Anticommutation bounds for the Kitaev–Γ model on a pair of 5-rings joined through a linking site

With Pauli matrices X, Y, Z on 11 sites, H is the sum of
−4XᵢXⱼ − YᵢZⱼ − ZᵢYⱼ on i–j = 1–11, 2–3, 4–5, 6–7, 9–10
−4YᵢYⱼ − XᵢZⱼ − ZᵢXⱼ on i–j = 1–5, 6–11, 8–9
−4ZᵢZⱼ − XᵢYⱼ − YᵢXⱼ on i–j = 1–2, 3–4, 6–10, 7–8
Bound its lowest eigenvalue E₀.

Bounds, including those on the stars' eigenvalues, are rounded outwards (lower ones down, upper ones up). Percentages come from the printed bounds.

The 36 terms alone give E₀ ≥ −12×4 − 24×1 = −72. If strings P anticommute in pairs, (Σ cP)² = Σ c². Split H into such groups, and add up their minima:
  −4X₁X₁₁ − 4Y₁Y₅ − 4Z₁Z₂ ≥ −√48
  −Y₁Z₁₁ − Z₁X₅ − X₁Y₂ ≥ −√3
  −Z₁Y₁₁ − Z₆X₁₁ ≥ −√2
  −4X₂X₃ − 4Z₃Z₄ ≥ −√32
  −Y₂Z₃ − Y₁X₂ ≥ −√2
  −Z₂Y₃ − X₃Y₄ ≥ −√2
  −4X₄X₅ − X₁Z₅ ≥ −√17
  −Y₄Z₅ − Y₃X₄ ≥ −√2
  −Z₄Y₅ ≥ −1
  −4X₆X₇ − 4Y₆Y₁₁ − 4Z₆Z₁₀ ≥ −√48
  −Y₆Z₇ − Y₇X₈ ≥ −√2
  −Z₆Y₇ − X₆Z₁₁ − Y₆X₁₀ ≥ −√3
  −4X₉X₁₀ − X₆Y₁₀ ≥ −√17
  −Y₉Z₁₀ ≥ −1
  −Z₉Y₁₀ − Z₈X₉ ≥ −√2
  −4Y₈Y₉ − 4Z₇Z₈ ≥ −√32
  −X₈Z₉ − X₇Y₈ ≥ −√2
So E₀ ≥ −2×√48 − 2×√3 − 7×√2 − 2×√32 − 2×√17 − 2×1 ≥ −48.780.

Halving some terms between two groups does better:
  −4X₁X₁₁ − 4Y₁Y₅ − 4Z₁Z₂ ≥ −√48
  −Y₁Z₁₁ − Z₁X₅ − X₁Y₂ ≥ −√3
  −Z₁Y₁₁ − X₁Z₅ − Y₁X₂ ≥ −√3
  −4X₂X₃ − 2Z₃Z₄ ≥ −√20
  −Y₂Z₃ − 0.5X₃Y₄ ≥ −√1.25
  −Z₂Y₃ − 0.5X₃Y₄ ≥ −√1.25
  −4X₄X₅ − 2Z₃Z₄ ≥ −√20
  −Y₄Z₅ − 0.5Y₃X₄ ≥ −√1.25
  −Z₄Y₅ − 0.5Y₃X₄ ≥ −√1.25
  −4X₆X₇ − 4Y₆Y₁₁ − 4Z₆Z₁₀ ≥ −√48
  −Y₆Z₇ − Z₆X₁₁ − X₆Y₁₀ ≥ −√3
  −Z₆Y₇ − X₆Z₁₁ − Y₆X₁₀ ≥ −√3
  −4X₉X₁₀ − 2Y₈Y₉ ≥ −√20
  −Y₉Z₁₀ − 0.5X₈Z₉ ≥ −√1.25
  −Z₉Y₁₀ − 0.5Z₈X₉ ≥ −√1.25
  −2Y₈Y₉ − 4Z₇Z₈ ≥ −√20
  −0.5X₈Z₉ − X₇Y₈ ≥ −√1.25
  −0.5Z₈X₉ − Y₇X₈ ≥ −√1.25
So E₀ ≥ −2×√48 − 4×√3 − 4×√20 − 8×√1.25 ≥ −47.618.

Or split H into stars, each with half of each of one site's bonds. Their lowest eigenvalues are at least −5.063 for {1,6} and −4.071 for {2,3,4,5,7…11}, so E₀ ≥ −46.765.

From above, take a stabilizer state with X₁X₁₁ = Y₁Z₁₁ = X₂X₃ = Y₂Z₃ = X₄X₅ = Y₄Z₅ = Z₆Z₁₀ = X₆Y₁₀ = Z₇Z₈ = X₇Y₈ = +1. Then Z₁Y₁₁ = X₁X₁₁·Y₁Z₁₁ = +1, Z₂Y₃ = X₂X₃·Y₂Z₃ = +1, Z₄Y₅ = X₄X₅·Y₄Z₅ = +1, Y₆X₁₀ = Z₆Z₁₀·X₆Y₁₀ = +1 and Y₇X₈ = Z₇Z₈·X₇Y₈ = +1. The other 21 terms average 0, as each anticommutes with one of these (X₆X₇ with Z₆Z₁₀, Y₆Z₇ with Z₆Z₁₀, Z₆Y₇ with X₆Y₁₀, X₉X₁₀ with Z₆Z₁₀, Y₉Z₁₀ with X₆Y₁₀, Z₉Y₁₀ with Z₆Z₁₀, Y₁Y₅ with X₁X₁₁, X₁Z₅ with Y₁Z₁₁, …). So E₀ ≤ −5×4 − 10×1 = −30.

A Lanczos vector on 2048 states certifies E₀ ≤ −40.81777. Relative to that upper bound, the groups are 17% off, the stars 15% and the stabilizer state 27%. A moment bound minimizes ⟨H⟩ requiring only ⟨O†O⟩ ≥ 0, for O in the span of 1 and:
  the 33 single Paulis (275 moments after symmetry): E₀ ≥ −69.494, 70% off
  the 36 terms, knowing only which anticommute (Lovász): E₀ ≥ −46.742, 15% off
  the terms, with their true products (540 moments, 0.1 s): E₀ ≥ −45.338, 11% off
  + all strings on a site or bond (2366 moments, 4 s): E₀ ≥ −42.532, 4.2% off

Uncertified means of each type of term:
term | Lovász | last relaxation | a ground state
XX | 0.728 | 0.665 | 0.629
YZ | 0.728 | 0.610 | 0.598
ZY | 0.728 | 0.598 | 0.600
YY | 0.591 | 0.578 | 0.541
XZ | 0.591 | 0.420 | 0.408
ZX | 0.591 | 0.550 | 0.547
ZZ | 0.595 | 0.593 | 0.566
XY | 0.595 | 0.466 | 0.456
YX | 0.595 | 0.501 | 0.504